Model of an ion on its third red and first blue sidebands with a Kerr term: seventh level of a sector

A doublet (σz = ±1, σ₊ = σ₋† = |↑⟩⟨↓|) couples to an untruncated oscillator a. In units of a's quantum,
H = a†a + 0.5σz + 0.2a†²a² + 0.3(a³σ₊ + a†³σ₋) + 0.2(a†σ₊ + aσ₋).
Enclose the seventh-lowest eigenvalue E among the states that H connects to |0,↓⟩ (no quanta).

Bounds are rounded outwards (lower ones down, upper ones up). Gaps come from the printed numbers.

a³σ₊ annihilates |0,↓⟩, and a†σ₊ and a†³σ₋ alternately generate |0,↓⟩, |1,↑⟩, |4,↓⟩, |5,↑⟩, |8,↓⟩, …. In this chain d(n) = ⟨n|H|n⟩ and β(n) = ⟨n−1|H|n⟩², counting sites from 0.
|4j,↓⟩: d(2j) = 4j − 0.5 + 0.2(4j)(4j−1) = 3.2j² + 3.2j − 0.5, β(2j) = 0.09(4j)(4j−1)(4j−2).
|4j+1,↑⟩: d(2j+1) = (4j+1) + 0.5 + 0.2(4j+1)(4j) = 3.2j² + 4.8j + 1.5, β(2j+1) = 0.04(4j+1).
Thus d = −0.5, 1.5, 5.9, 9.5, 18.7, 23.9, 37.9, 44.7, … and β = 0, 0.04, 2.16, 0.2, 30.24, 0.36, 118.8, 0.52, ….

For any weight q > 0, a link can lower the energy by at most qψ(n)² + (β/q)ψ(n−1)², by a completed square. So H ≥ diag R, with R(n) = d(n) − q(n) − β(n+1)/q(n+1) and q(0) = 0. For the tail, q(2j) = 0.1(4j)(4j−1) and q(2j+1) = 0.1(4j+1) give
R(2j) = 3.2j² + 3.2j − 0.5 − 0.1(4j)(4j−1) − 0.4 = 1.6j² + 3.6j − 0.9,
R(2j+1) = 3.2j² + 4.8j + 1.5 − 0.1(4j+1) − 0.9(4j+2) = 3.2j² + 0.8j − 0.4.
Beyond site 10, R(n) ≥ R(12) = 78.3 ≥ x = 34.299, so there the pivots of H − x, eliminated inwards by p(n) = d(n) − x − β(n+1)/p(n+1), are at least q(n). From q(11) = 2.1, rounding down:
p(10): 61.201 − 0.84/2.1 → 60.801
p(9): 37.601 − 615.6/60.801 → 27.476
p(8): 29.201 − 0.68/27.476 → 29.176
p(7): 10.401 − 302.4/29.176 → 0.036
p(6): 3.601 − 0.52/0.036 → −10.844
p(5): −10.399 + 118.8/10.844 → 0.556
p(4): −15.599 − 0.36/0.556 → −16.247
p(3): −24.799 + 30.24/16.247 → −22.938
p(2): −28.399 + 0.2/22.938 → −28.391
p(1): −32.799 + 2.16/28.391 → −32.723
p(0): −34.799 + 0.04/32.723 → −34.798
With six negative pivots, Sylvester's law of inertia allows at most six levels below x, so E ≥ 34.299.

Cutting the chain after site 10 can only raise each level (Ritz). At x = 34.301, rounding up:
p(10): 61.199 → 61.199
p(9): 37.599 − 615.6/61.199 → 27.541
p(8): 29.199 − 0.68/27.541 → 29.175
p(7): 10.399 − 302.4/29.175 → 0.034
p(6): 3.599 − 0.52/0.034 → −11.695
p(5): −10.401 + 118.8/11.695 → −0.242
p(4): −15.601 + 0.36/0.242 → −14.113
p(3): −24.801 + 30.24/14.113 → −22.658
p(2): −28.401 + 0.2/22.658 → −28.392
p(1): −32.801 + 2.16/28.392 → −32.724
p(0): −34.801 + 0.04/32.724 → −34.799
Seven are negative, so E < 34.301.

Likewise, with more digits and enough sites to converge, for levels 1 to 8:
level | uncoupled | lower | upper
1 | −0.5 | −0.5238 | −0.5237
2 | 1.5 | 1.0749 | 1.0750
3 | 5.9 | 6.1509 | 6.1510
4 | 9.5 | 7.1211 | 7.1212
5 | 18.7 | 17.8778 | 17.8779
6 | 23.9 | 21.3356 | 21.3357
7 | 37.9 | 34.3003 | 34.3004
8 | 44.7 | 43.8845 | 43.8846
Levels 3 and 4 stay at least 0.970 apart.

Levels 6 to 8 have the mean spacing D ≈ 11.3. Each row is a separate certificate, whose pivots keep more digits than the worked ones.
last site kept | lower (pivots) | upper (chain cut there) | gap/D | time
6 | 30.8 (tail) | 43.9 | 1.2 | 4 ms
7 | 32.0 | 43.6 | 1.0 | 5 ms
8 | 34.20 | 34.31 | 0.0097 | 5 ms
9 | 34.2985 | 34.3022 | 3.3e-4 | 5 ms
11 | 34.30038264 | 34.30038283 | 1.7e-8 | 5 ms
12 | 34.3003827407 | 34.3003827412 | 4.4e-11 | 6 ms
(tail): set by the least R further out.

The uncertified eigenvector's largest weights are 74% on |13,↑⟩ and 26% on |16,↓⟩, with ⟨a†a⟩ ≈ 13.8 and ⟨σz⟩ ≈ 0.474.